Cluster expansion of a lattice gas on the body-centred tetragonal lattice: how to share the energy among clusters

The infinite body-centred tetragonal lattice consists of the integer points (x, y, z) with all three coordinates even or all odd, with metric R² = x² + y² + 3z². Each site has an occupation n = 0 or 1, and H = Σ V nᵢnⱼ + Σ W nᵢnⱼnₖ + Σ Y nᵢnⱼnₖnₗ − Σ μ nᵢ, counting each pair once, with couplings labelled by symmetry class. W acts on every image of the triangle (0,0,0), (2,0,0), (1,1,1) (8 per site). Y acts on every image of the tetrahedron (0,0,0), (2,0,0), (1,−1,1), (1,1,1) (2 per site).

class | R² | example | pairs per site
1 | 4 | (0,0,0) to (2,0,0) | 2
2 | 5 | (0,0,0) to (1,1,1) | 4

Bound the ground-state energy per site, E₀, for (V₁, V₂, W, Y, μ) = (−6, −1, 3, 1, 6), (5, 1, −1, 2, 3) and (4, 1, 1, 1, 5).

With spatial averages θ = ⟨n⟩, P = ⟨nᵢnⱼ⟩, T = ⟨nᵢnⱼnₖ⟩ and U = ⟨nᵢnⱼnₖnₗ⟩, the energy per site is E = 2V₁P₁ + 4V₂P₂ + 8WT + 2YU − μθ. If a cluster's energy ε averages to E over its symmetry images, then E₀ ≥ min ε. Equal shares divide each coefficient by the number of such terms in the cluster. Optimized shares, from a linear program, move weight between terms that are congruent under the lattice's symmetries. Consistent marginals also allow differences of congruent products that are not in H, which average to zero too. Every bound is checked exactly on all states. The clusters need not be nested, and a site's letter also stands for its value.

sites | cluster | terms in θ, P₁, P₂, T, U | states up to symmetry
6 | a (0,0,0), b (2,0,0), c (1,−1,1), d (1,1,1), e (0,0,2), f (2,0,2) | 6, 3, 8, 8, 2 | 21
9 | a (0,−2,0), b (−2,0,0), c (0,0,0), d (2,0,0), e (0,2,0), f (−1,−1,1), g (1,−1,1), k (−1,1,1), l (1,1,1) | 9, 8, 12, 16, 4 | 102
10 | a (−2,0,0), b (0,0,0), c (2,0,0), d (−1,−1,1), e (1,−1,1), f (−1,1,1), g (1,1,1), k (−2,0,2), l (0,0,2), m (2,0,2) | 10, 8, 16, 20, 4 | 204
13 | a (0,0,0), b (2,0,0), c (0,2,0), d (2,2,0), e (1,−1,1), f (−1,1,1), g (1,1,1), k (3,1,1), l (1,3,1), m (0,0,2), o (2,0,2), p (0,2,2), r (2,2,2) | 13, 12, 24, 32, 8 | 708

The 6-site cluster can be checked by hand. The table below lists its states up to symmetry, with their sums of the terms in θ, P₁, P₂, T, U, and their energies.
For (−6, −1, 3, 1, 6), equal shares for (θ, P₁, P₂, T, U) are (−1, −4, −1/2, 3, 1), which gives ε₁ ≥ −12. Adding (3/2)(ab + ef) − 3cd, which averages to 0, gives ε₁′ ≥ −9.
For (5, 1, −1, 2, 3), equal shares are (−1/2, 10/3, 1/2, −1, 2), which gives ε₂ ≥ −1. Adding (1/8)(a + b + e + f) − (1/4)(c + d), which averages to 0, gives ε₂′ ≥ −3/4.
For (4, 1, 1, 1, 5), equal shares are (−5/6, 8/3, 1/2, 1, 1), which gives ε₃ ≥ −5/3. Adding (1/12)(a + b + e + f) − (1/6)(c + d), which averages to 0, gives ε₃′ ≥ −3/2.

abcdef | sums of its terms | 2ε₁ | 2ε₁′ | 6ε₂ | 24ε₂′ | 6ε₃ | 12ε₃′
000000 | 0, 0, 0, 0, 0 | 0 | 0 | 0 | 0 | 0 | 0
000001 | 1, 0, 0, 0, 0 | −2 | −2 | −3 | −9 | −5 | −9
000011 | 2, 1, 0, 0, 0 | −12 | −9 | 14 | 62 | 6 | 14
000100 | 1, 0, 0, 0, 0 | −2 | −2 | −3 | −18 | −5 | −12
000101 | 2, 0, 1, 0, 0 | −5 | −5 | −3 | −15 | −7 | −15
000111 | 3, 1, 2, 1, 0 | −10 | −7 | 11 | 44 | 13 | 26
001100 | 2, 1, 0, 0, 0 | −12 | −18 | 14 | 44 | 6 | 8
001101 | 3, 1, 2, 1, 0 | −10 | −16 | 11 | 35 | 13 | 23
001111 | 4, 2, 4, 4, 1 | −2 | −5 | 28 | 106 | 54 | 106
010001 | 2, 0, 0, 0, 0 | −4 | −4 | −6 | −18 | −10 | −18
010010 | 2, 0, 0, 0, 0 | −4 | −4 | −6 | −18 | −10 | −18
010011 | 3, 1, 0, 0, 0 | −14 | −11 | 11 | 53 | 1 | 5
010101 | 3, 0, 2, 0, 0 | −8 | −8 | −3 | −12 | −9 | −18
010110 | 3, 0, 2, 0, 0 | −8 | −8 | −3 | −12 | −9 | −18
010111 | 4, 1, 3, 1, 0 | −13 | −10 | 11 | 47 | 11 | 23
011101 | 4, 1, 4, 2, 0 | −8 | −14 | 8 | 26 | 20 | 38
011110 | 4, 1, 4, 2, 0 | −8 | −14 | 8 | 26 | 20 | 38
011111 | 5, 2, 6, 5, 1 | 0 | −3 | 25 | 97 | 61 | 121
110011 | 4, 2, 0, 0, 0 | −24 | −18 | 28 | 124 | 12 | 28
110111 | 5, 2, 4, 2, 0 | −18 | −12 | 25 | 106 | 31 | 64
111111 | 6, 3, 8, 8, 2 | 8 | 8 | 42 | 168 | 102 | 204

For (−6, −1, 3, 1, 6), take particles only where x ≡ 0 mod 2 (2-site cell, space group P4/mmm). Its moments (θ, P₁, P₂, T, U) are (1/2, 1/2, 0, 0, 0), so E₀ ≤ −9. The table gives a lowest state of each cluster under equal shares, and its lower bounds. Gaps, in brackets, are relative to the ordering energy (a uniformly random configuration’s energy minus this one’s), −31/8 + 9 = 41/8. Consistent marginals gain nothing over optimized shares on these clusters.

sites | lowest state | equal | optimized
6 | 110011 | −12 (59%) | −9
9 | 111110000 | −28/3 (6.5%) | −9
10 | 1110000111 | −48/5 (12%) | −9
13 | 1111000001111 | −152/13 (53%) | −9

So E₀ = −9. On 6 sites equal shares pick 110011, which, averaged over the cluster's symmetries, gives ⟨cd⟩ = 0 but ⟨ab⟩ = 1, although these are congruent.

For (5, 1, −1, 2, 3), take particles only where x + y + z ≡ 0 mod 4 (4-site cell, space group I4/mmm). Its moments are (1/4, 0, 0, 0, 0), so E₀ ≤ −3/4. Gaps, in brackets, are relative to the ordering energy, 5/4 + 3/4 = 2. Consistent marginals gain nothing over optimized shares on these clusters.

sites | lowest state | equal | optimized
6 | 010001 | −1 (13%) | −3/4
9 | 110110000 | −4/3 (29%) | −3/4
10 | 1010000101 | −6/5 (23%) | −3/4
13 | 0000110110000 | −12/13 (8.7%) | −3/4

So E₀ = −3/4. On 6 sites equal shares pick 010001, which gives ⟨c⟩ = 0 but ⟨a⟩ = 1/2.

For (4, 1, 1, 1, 5), take particles only where x − y ≡ 0 mod 4 (2-site cell, space group Cmmm). Its moments are (1/2, 0, 1/4, 0, 0), so E₀ ≤ −3/2. Gaps, in brackets, are relative to the ordering energy, 13/8 + 3/2 = 25/8. Consistent marginals gain nothing over optimized shares on these clusters.

sites | lowest state | equal | optimized
6 | 010001 | −5/3 (5.3%) | −3/2
9 | 110110000 | −20/9 (23%) | −3/2
10 | 1010000101 | −2 (16%) | −3/2
13 | 0110110110110 | −68/39 (7.8%) | −3/2

So E₀ = −3/2.

The linear programs for the two largest clusters took 0.09 s on 10 sites and 0.3 s on 13 sites.